Proving Temple's hypothesis for ¹A₁, ³B₂ and ¹B₂ in Be₂H⁷⁺ (isosceles triangle with apex angle 120°, R = 0.8 bohr)

Two electrons move in the continuum around fixed nuclei: Be(1) and Be(2) are each a distance R from H, at an angle of 120°, where R = 0.8. In atomic units Ĥ = h₁ + h₂ + 1/r₁₂, with h = −∇²/2 − 4/r_Be(1) − 1/r_H − 4/r_Be(2). Energies omit the nuclear repulsion, 2·4/0.8 + 16/1.3856 ≈ 21.547. The point group is C2v, with Be(1) at (0, 0.69, −0.04), H at (0, 0, 0.36) and Be(2) at (0, −0.69, −0.04). In each of the sectors ¹A₁ (totally symmetric), ³B₂ (transforming like y) and ¹B₂, the levels are E₀ ≤ E₁ ≤ …, with each multiplet counted once. How much repulsion must a bound on E₁ keep for Temple's inequality to bound E₀?

Bounds are rounded outwards (lower ones and ρ down, upper ones up). Gaps and widths come from the printed numbers, and the gaps are rounded up.

For a normalized ψ of K symmetrized correlated Gaussians, λ = ⟨Ĥ⟩ is an upper bound and r = (Ĥ − λ)ψ is the residual. If λ < ρ ≤ E₁, then (Ĥ − E₀)(Ĥ − ρ) ≥ 0, which gives Temple's E₀ ≥ λ − ‖r‖²/(ρ − λ). Even with half its kinetic energy, h is certified to stay above −23. So with T the electrons' kinetic energy and any s > 0, Ĥ + c ≥ (T + s)/2 for c = 46 + s/2. Dividing the product by Ĥ + c discounts the residual's short wavelengths, and gives the weighted bound E₀ ≥ λ − μ(ρ + c)/(ρ − λ) for a certified μ ≥ 2⟨r|(T + s)⁻¹|r⟩. Both norms are rounded up far enough to cover the rounding of λ.

The states of h below −2.1 are counted by the eigenvalues above 1 of its Birman–Schwinger kernel. Expanding that in 1950 Sturmians, with a bound on the rest, shows that eigenvalue number 28 is at most 0.973, so there are only 27: 11×a₁ + 7×b₂ + 6×b₁ + 3×a₂. Gaussian orbitals |i⟩ approximate those, and 6×a₁ + 3×b₁ + 3×b₂ + a₂ more, marked °, allow for correlation. Bounds on their residuals prove h ≥ Σ eᵢ|i⟩⟨i| − 2.1(1 − P), where P projects on all 40. These are the main ones used below, with their radius about the centre of charge, their mean inverse distance from each kind of centre (which shows where they sit) and their e:

orbital | √⟨r²⟩ | ⟨1/r_Be(1)⟩ | ⟨1/r_H⟩ | e
1a₁ | 0.743 | 2.26 | 1.45 | −12.544
1b₂ | 0.797 | 2.46 | 1.25 | −11.902
2a₁ | 0.855 | 1.37 | 2.05 | −6.793
3a₁ | 1.0 | 1.12 | 1.05 | −5.939
2b₂ | 1.3 | 0.96 | 0.94 | −4.561
3b₂ | 1.7 | 0.87 | 0.69 | −4.368
6a₁ | 2.0 | 0.63 | 0.81 | −3.298
4b₂ | 1.7 | 0.78 | 0.73 | −2.945
12a₁° | 1.6 | 1.02 | 1.74 | −1.788
8b₂° | 1.3 | 1.63 | 1.24 | −1.298
10b₂° | 1.7 | 2.10 | 0.93 | −0.340

Without repulsion a configuration has its bare energy, the sum of its e. A state with an electron outside P is only known to lie above −12.544 − 2.1 = −14.644, a ceiling on every bound from these orbitals. Bazley's projection restores part of the repulsion: by Cauchy–Schwarz, 1/r₁₂ is at least the operator that is (Q r₁₂ Q)⁻¹ on a set Q of configurations and 0 elsewhere, so that replacement lowers every level. A bound is set either by an eigenvalue of the matrix inside Q or by something left outside. Q starts from the lowest two configurations. Each later step adds the lowest one outside if that holds the bound down, and otherwise the one that gains most at that step. The first few give a certificate: with their bare energies D on a diagonal and a rounded matrix M ≥ Q r₁₂ Q, completing squares in D + M⁻¹ − x leaves as many negative ones as there are eigenvalues below x. That is done with the exact M⁻¹ and shown rounded, without terms under 0.0005, and rounding M and x can leave it a little below the table's row for the same configurations. The conclusions use each table's last row, and not these short certificates. Each table also shows how far below λ the two bounds on E₀ fall with that ρ, rounded up.

¹A₁ has 17·18/2 (a₁⊗a₁) + 10·11/2 (b₂⊗b₂) + 9·10/2 (b₁⊗b₁) + 4·5/2 (a₂⊗a₂) = 263 configurations. With K = 256 (84 s), λ = −23.8971221, ‖r‖² = 1.06, s = 10, c = 51 and μ = 3.05×10⁻⁶.

added to Q | its bare energy | ρ set by | ρ | ρ − λ | Temple gap | weighted gap
nothing |  | (1b₂)² | −23.804 | 0.0931221 | 11.4 | 0.0008908
(1a₁)² | −12.544 − 12.544 = −25.088 | (1b₂)² | −23.804 | 0.0931221 | 11.4 | 0.0008908
(1b₂)² | −11.902 − 11.902 = −23.804 | Q's matrix | −22.354 | 1.5431221 | 0.687 | 0.0000567
1a₁ 2a₁ | −12.544 − 6.793 = −19.337 | Q's matrix | −22.308 | 1.5891221 | 0.668 | 0.0000551
1b₂ 3b₂ | −11.902 − 4.368 = −16.270 | Q's matrix | −22.289 | 1.6081221 | 0.660 | 0.0000545
1b₂ 10b₂° | −11.902 − 0.340 = −12.242 | Q's matrix | −22.272 | 1.6251221 | 0.653 | 0.0000540
1a₁ 3a₁ | −12.544 − 5.939 = −18.483 | Q's matrix | −22.258 | 1.6391221 | 0.647 | 0.0000535
all 263 |  | Q's matrix | −22.044 | 1.8531221 | 0.573 | 0.0000477

Dropping the repulsion already gives ρ > λ. For the first three, with x = −22.312:

rows of M | rows of M⁻¹, to four decimals | diagonal of D + M⁻¹ − x
0.935  −0.408  0.066 | 1.3074  0.5513  0.0378 | −1.4686
−0.408  0.983  −0.225 | 0.5513  1.3050  0.2572 | −0.1870
0.066  −0.225  1.000 | 0.0378  0.2572  1.0554 | 4.0304

The quadratic form is about 4.030(v₃ + 0.009v₁ + 0.064v₂)² − 1.469(v₁ − 0.374v₂)² + 0.0017v₂². Outside Q nothing is below 1a₁ 3a₁ at −18.483, so E₁ ≥ −22.312, against the table's −22.308.

³B₂ has 17·10 (a₁⊗b₂) + 9·4 (b₁⊗a₂) = 206 configurations. With K = 128 (24 s), λ = −23.6628471, ‖r‖² = 1.40, s = 10, c = 51 and μ = 6.80×10⁻⁶.

added to Q | its bare energy | ρ set by | ρ | ρ − λ | Temple gap | weighted gap
nothing |  | 1b₂ 2a₁ | −18.695 | 4.9678471 | 0.282 | 0.0000443
1a₁ 1b₂ | −12.544 − 11.902 = −24.446 | 1b₂ 2a₁ | −18.695 | 4.9678471 | 0.282 | 0.0000443
1b₂ 2a₁ | −11.902 − 6.793 = −18.695 | 1b₂ 3a₁ | −17.841 | 5.8218471 | 0.241 | 0.0000388
1b₂ 3a₁ | −11.902 − 5.939 = −17.841 | Q's matrix | −17.801 | 5.8618471 | 0.239 | 0.0000386
2a₁ 3b₂ | −6.793 − 4.368 = −11.161 | Q's matrix | −17.790 | 5.8728471 | 0.239 | 0.0000385
1b₂ 6a₁ | −11.902 − 3.298 = −15.200 | Q's matrix | −17.780 | 5.8828471 | 0.238 | 0.0000384
1b₂ 12a₁° | −11.902 − 1.788 = −13.690 | Q's matrix | −17.773 | 5.8898471 | 0.238 | 0.0000384
all 206 |  | Q's matrix | −17.699 | 5.9638471 | 0.235 | 0.0000380

Dropping the repulsion already gives ρ > λ. For the first three, with x = −17.803:

rows of M | rows of M⁻¹, to four decimals | diagonal of D + M⁻¹ − x
1.370  −0.192  −0.126 | 0.7551  0.1275  0.0799 | −5.8879
−0.192  1.150  −0.020 | 0.1275  0.8913  0.0277 | −0.0007
−0.126  −0.020  1.222 | 0.0799  0.0277  0.8270 | 0.7890

The quadratic form is about −5.888(v₁ − 0.022v₂ − 0.014v₃)² + 0.790(v₃ + 0.037v₂)² + 0.0010v₂². Outside Q nothing is below 1a₁ 2b₂ at −17.105, so E₁ ≥ −17.803, against the table's −17.801.

¹B₂ has 17·10 (a₁⊗b₂) + 9·4 (b₁⊗a₂) = 206 configurations. With K = 256 (82 s), λ = −22.1283202, ‖r‖² = 0.973, s = 10, c = 51 and μ = 3.55×10⁻⁶.

added to Q | its bare energy | ρ set by | ρ | ρ − λ | Temple gap | weighted gap
nothing |  | 1b₂ 2a₁ | −18.695 | 3.4333202 | 0.284 | 0.0000335
1a₁ 1b₂ | −12.544 − 11.902 = −24.446 | 1b₂ 2a₁ | −18.695 | 3.4333202 | 0.284 | 0.0000335
1b₂ 2a₁ | −11.902 − 6.793 = −18.695 | 1b₂ 3a₁ | −17.841 | 4.2873202 | 0.227 | 0.0000275
1b₂ 3a₁ | −11.902 − 5.939 = −17.841 | Q's matrix | −17.670 | 4.4583202 | 0.219 | 0.0000266
1b₂ 6a₁ | −11.902 − 3.298 = −15.200 | Q's matrix | −17.654 | 4.4743202 | 0.218 | 0.0000265
1a₁ 8b₂° | −12.544 − 1.298 = −13.842 | Q's matrix | −17.635 | 4.4933202 | 0.217 | 0.0000264
1a₁ 4b₂ | −12.544 − 2.945 = −15.489 | Q's matrix | −17.617 | 4.5113202 | 0.216 | 0.0000263
all 206 |  | Q's matrix | −17.521 | 4.6073202 | 0.212 | 0.0000258

Dropping the repulsion already gives ρ > λ. For the first three, with x = −17.672:

rows of M | rows of M⁻¹, to four decimals | diagonal of D + M⁻¹ − x
0.554  −0.126  −0.061 | 1.8734  0.2435  0.1172 | −4.9006
−0.126  1.013  −0.091 | 0.2435  1.0258  0.0930 | 0.0028
−0.061  −0.091  1.164 | 0.1172  0.0930  0.8725 | 0.7035

The quadratic form is about −4.901(v₁ − 0.050v₂ − 0.024v₃)² + 0.706(v₃ + 0.140v₂)² + 0.0011v₂². Outside Q nothing is below 1a₁ 2b₂ at −17.105, so E₁ ≥ −17.672, against the table's −17.670.

Below, E₀ is enclosed by λ and the smallest gap. Separate Ritz calculations bound E₁ from above. The width of E₀'s enclosure is given relative to the ionization energy (the ion's ground energy, from a separate trial function, less this level's upper bound: −12.542 + 23.897 = 11.355 for ¹A₁, −12.542 + 23.662 = 11.120 for ³B₂, −12.542 + 22.128 = 9.586 for ¹B₂).

sector | leading configurations of E₀ → E₁ (uncertified) | E₀ | width | E₁ | E₁ − E₀
¹A₁ | (1a₁)² (82%) → (1b₂)² (80%) | [−23.8971698, −23.8971221] | 0.00042% | [−22.044, −21.870] | [1.853, 2.028]
³B₂ | 1a₁ 1b₂ (over 99%) → 1b₂ 2a₁ (98%) | [−23.6628851, −23.6628471] | 0.00034% | [−17.699, −17.677] | [5.963, 5.986]
¹B₂ | 1a₁ 1b₂ (98%) → 1b₂ 2a₁ (88%) | [−22.1283460, −22.1283202] | 0.00027% | [−17.521, −17.453] | [4.607, 4.676]

The second Ritz value of ψ's Gaussians, −17.606 in ³B₂ and −17.379 in ¹B₂, is above E₁ and would be a false ρ. The lowest triplet is ³B₂, as the same methods give ³A₁ ≥ −18.318, ³B₁ ≥ −17.638 and ³A₂ ≥ −17.010.